Choosing moments to bound the energy of dibenzofuran in the Pariser–Parr–Pople model

The molecule is C₁₂H₈O, with the SMILES c1ccc2c(c1)oc1ccccc12. Its 13 heavy atoms, numbered in that order, have one π orbital each, and the 15 bonds are 1–2–3–4–5–6, 7–8–…–13, 1–6, 4–13, 5–7 and 8–13. The Hamiltonian is H = −t Σ hᵢⱼ + Σ εᵢnᵢ + U Σ nᵢ↑nᵢ↓ + Σ Vᵢⱼ(nᵢ − zᵢ)(nⱼ − zⱼ), where hᵢⱼ = Σσ (c†ᵢσ cⱼσ + h.c.) hops along a bond. Here t = 2.4 eV and U = 11.13 eV. The site energy εᵢ is −12 eV on oxygen 7, and 0 elsewhere. The core charge zᵢ is 2 on atom 7, and 1 elsewhere. The geometry is idealized as flat, with bonds of 1.4 Å and regular rings. The last sum has each pair of atoms once. At r Å apart, Vᵢⱼ is the Mataga–Nishimoto form U/(1 + Ur/14.4) rounded to 0.01 eV, which at the shortest distances gives 5.35 eV at 1.40 Å, 4.05 eV at 2.265 Å and 3.87 eV at 2.425 Å.

E₀ is the lowest energy of this finite lattice model with 14 π electrons. Which of eight families of constraints raise a lower bound on it most cheaply?

Bounds are rounded outwards (lower ones down, upper ones up), and in the table of candidates, shares between 1.5% and 2% are rounded down. Unless stated otherwise, gaps and percentages come from the printed numbers.

The Hückel levels are −12.965, −5.241, −4.539, −3.156, −2.400, −2.129, −1.691, 1.804, 2.400, 2.631, 3.162, 4.656 and 5.468 eV, so 14 free electrons close a shell below a gap of 3.495 eV, at a total of −64.24 eV. With the interaction, the best determinant found, which breaks spin symmetry with |n↑ − n↓| up to 0.36, gives E₀ ≤ −35.962 eV, and a matrix-product state of bond dimension 200 gives E₀ ≤ −38.796 eV. Their difference, 2.834 eV, serves as the correlation energy.

A ground state makes the matrix ⟨A†B⟩ positive semidefinite for A, B in any list of operators, and has ⟨A†(Σnᵢ − 14)⟩ = 0, so the least ⟨H⟩ under these conditions is a lower bound. The first list has 1, cᵢσ, nᵢ, nᵢ↑nᵢ↓, cᵢ↑cᵢ↓, the spins Sᵢ and their adjoints. Averaging over spin rotations and the symmetry (1↔10, 2↔11, 3↔12, 4↔13, 5↔8, 6↔9) leaves 302 unknown moments, and the bound is −53.672 eV. No state has the optimal moments found. They make atom 2 empty, single and double with probabilities p₀ = 0.000, p₁ = 0.996 and p₂ = 0.004, for which Cauchy–Schwarz limits √(⟨h₁₂⟩² + ⟨h₂₃⟩²) to √(8p₁)(√p₀ + √p₂) = 0.18, yet they have √(1.289² + 1.381²) = 1.89.

At atom 4 the equations of motion are
  [c₄↑, H] = −2.4c₃↑ − 2.4c₅↑ − 2.4c₁₃↑ + 11.13n₄↓c₄↑ + φc₄↑,
  [n₄↓c₄↑, H] = 11.13n₄↓c₄↑ + φn₄↓c₄↑ − 2.4(n₄↓c₃↑ − S⁻₄c₃↓ + c†₃↓c₄↑c₄↓) − 2.4(n₄↓c₅↑ − S⁻₄c₅↓ + c†₅↓c₄↑c₄↓) − 2.4(n₄↓c₁₃↑ − S⁻₄c₁₃↓ + c†₁₃↓c₄↑c₄↓),
where φ = 5.35(n₃ − 1) + 5.35(n₅ − 1) + 5.35(n₁₃ − 1) + 4.05(n₇ − 2) + … is the potential of the other atoms.
They suggest some of these eight candidates, each taken together with adjoints, spin-rotated images and i ↔ j:
- Hubbard operators: nᵢ↓cᵢ↑ on the 13 atoms
- bond hops: c†ᵢσ cⱼσ′ on the 15 bonds
- spin-dressed electrons: Sᶻᵢcⱼ↑ + S⁻ᵢcⱼ↓ on the 15 bonds
- charge-dressed electrons: nᵢcⱼ↑ on the 15 bonds
- electron triples: cᵢ↑cᵢ↓cⱼ↑ on the 15 bonds
- spin-dressed Hubbard operators: Sᶻᵢ(nⱼ↓ − ½)cⱼ↑ + S⁻ᵢ(nⱼ↑ − ½)cⱼ↓ on the 15 bonds
- distant charge dressings: nᵢcₖ↑ on the 21 pairs i, k two bonds apart
- three-site density matrices: ρ ⪰ 0 on the 21 connected triples

Each round tries every candidate left. The table gives the share of the remaining gap that it closes, and in brackets the moments that it adds. Of those that close at least 2% and a third of the round's largest share, the best per added moment is kept. A row ends when its family is kept, and too large means over 3500 moments. Nothing tried in round 6 reaches 2%, so we stop there. Figures for sets whose bounds aren't printed use unrounded values.

candidate | round 1 | round 2 | round 3 | round 4 | round 5 | round 6
Hubbard operators | 71% (120)
bond hops | 80% (477) | 51% (462)
spin-dressed electrons | 0% (395) | 12% (537) | 30% (505)
charge-dressed electrons | 45% (395) | 51% (537) | 25% (505) | 32% (851) | 23% (756)
electron triples | <0.1% (265) | 1.9% (249) | 0.4% (238) | 1% (227) | 0.4% (174) | <0.1% (174)
spin-dressed Hubbard operators | 0% (437) | 6% (537) | 14% (537) | 5% (831) | 11% (756) | too large
distant charge dressings | 1% (655) | 24% (830) | 6% (778) | 12% (1317) | 14% (1254) | too large
three-site density matrices | 61% (777) | 30% (722) | 16% (626) | 25% (541)

round | added | moments | largest block | seconds for the kept set | E₀ ≥ | gap/correlation energy
1 | Hubbard operators | 422 | 14 | 0.2 | −43.039 | 150%
2 | bond hops | 884 | 29 | 1.3 | −40.892 | 74%
3 | spin-dressed electrons | 1389 | 29 | 2.5 | −40.270 | 52%
4 | three-site density matrices | 1930 | 29 | 4.8 | −39.898 | 39%
5 | charge-dressed electrons | 2686 | 44 | 17 | −39.641 | 30%

The distant charge dressings work together with the Hubbard operators: they raise the bound by 0.203 eV in round 1, but by 1.019 eV in round 2. Once the Hubbard operators are in, the gain from bond hops falls from 11.960 eV to 2.147 eV. Leaving one family out of the final set multiplies its gap by 1.59 (Hubbard operators), 1.59 (bond hops), 1.61 (spin-dressed electrons), 1.18 (three-site density matrices) and 1.30 (charge-dressed electrons).

Here are some uncertified moments of the optima found, beside the symmetry-averaged trial state's. Some spin correlations are left out.

moment | round 1 | round 2 | round 5 | trial state
⟨n₁⟩ | 1.007 | 1.009 | 1.006 | 1.004
⟨n₂⟩ | 1.014 | 1.012 | 1.014 | 1.014
⟨n₃⟩ | 1.005 | 1.008 | 1.004 | 1.001
⟨n₄⟩ | 1.034 | 1.030 | 1.032 | 1.033
⟨n₅⟩ | 1.020 | 1.021 | 1.018 | 1.015
⟨n₁↑n₁↓⟩ | 0.161 | 0.145 | 0.156 | 0.166
⟨n₂↑n₂↓⟩ | 0.165 | 0.148 | 0.161 | 0.172
⟨n₃↑n₃↓⟩ | 0.154 | 0.142 | 0.153 | 0.163
⟨n₄↑n₄↓⟩ | 0.192 | 0.177 | 0.190 | 0.199
⟨n₅↑n₅↓⟩ | 0.179 | 0.168 | 0.180 | 0.188
⟨h₁₂⟩ | 1.215 | 1.171 | 1.163 | 1.167
⟨h₁₆⟩ | 1.269 | 1.230 | 1.240 | 1.271
⟨h₂₃⟩ | 1.283 | 1.245 | 1.254 | 1.278
⟨h₃₄⟩ | 1.123 | 1.102 | 1.101 | 1.104
⟨h₄₅⟩ | 1.098 | 1.077 | 1.083 | 1.138
⟨S₁·S₂⟩ | – | – | −0.264 | −0.241
⟨S₁·S₆⟩ | – | – | −0.297 | −0.285
⟨S₂·S₃⟩ | – | – | −0.303 | −0.288
⟨S₃·S₄⟩ | – | – | −0.230 | −0.210

The mean occupations per one-electron orbital, each rounded on its own, are:

level | round 1 | round 2 | round 5 | trial state
−12.965 | 1.954 | 1.956 | 1.957 | 1.964
−5.241 | 1.978 | 1.970 | 1.959 | 1.955
−4.539 | 1.971 | 1.956 | 1.950 | 1.945
−3.156 | 1.944 | 1.916 | 1.915 | 1.913
−2.400 | 1.914 | 1.885 | 1.887 | 1.896
−2.129 | 1.857 | 1.823 | 1.842 | 1.879
−1.691 | 1.862 | 1.810 | 1.826 | 1.872
1.804 | 0.169 | 0.209 | 0.189 | 0.139
2.400 | 0.119 | 0.166 | 0.155 | 0.121
2.631 | 0.107 | 0.135 | 0.130 | 0.119
3.162 | 0.063 | 0.092 | 0.092 | 0.090
4.656 | 0.038 | 0.049 | 0.056 | 0.061
5.468 | 0.022 | 0.032 | 0.041 | 0.045

With the multipliers checked in interval arithmetic, the families kept give −39.641 ≤ E₀ ≤ −38.796 eV.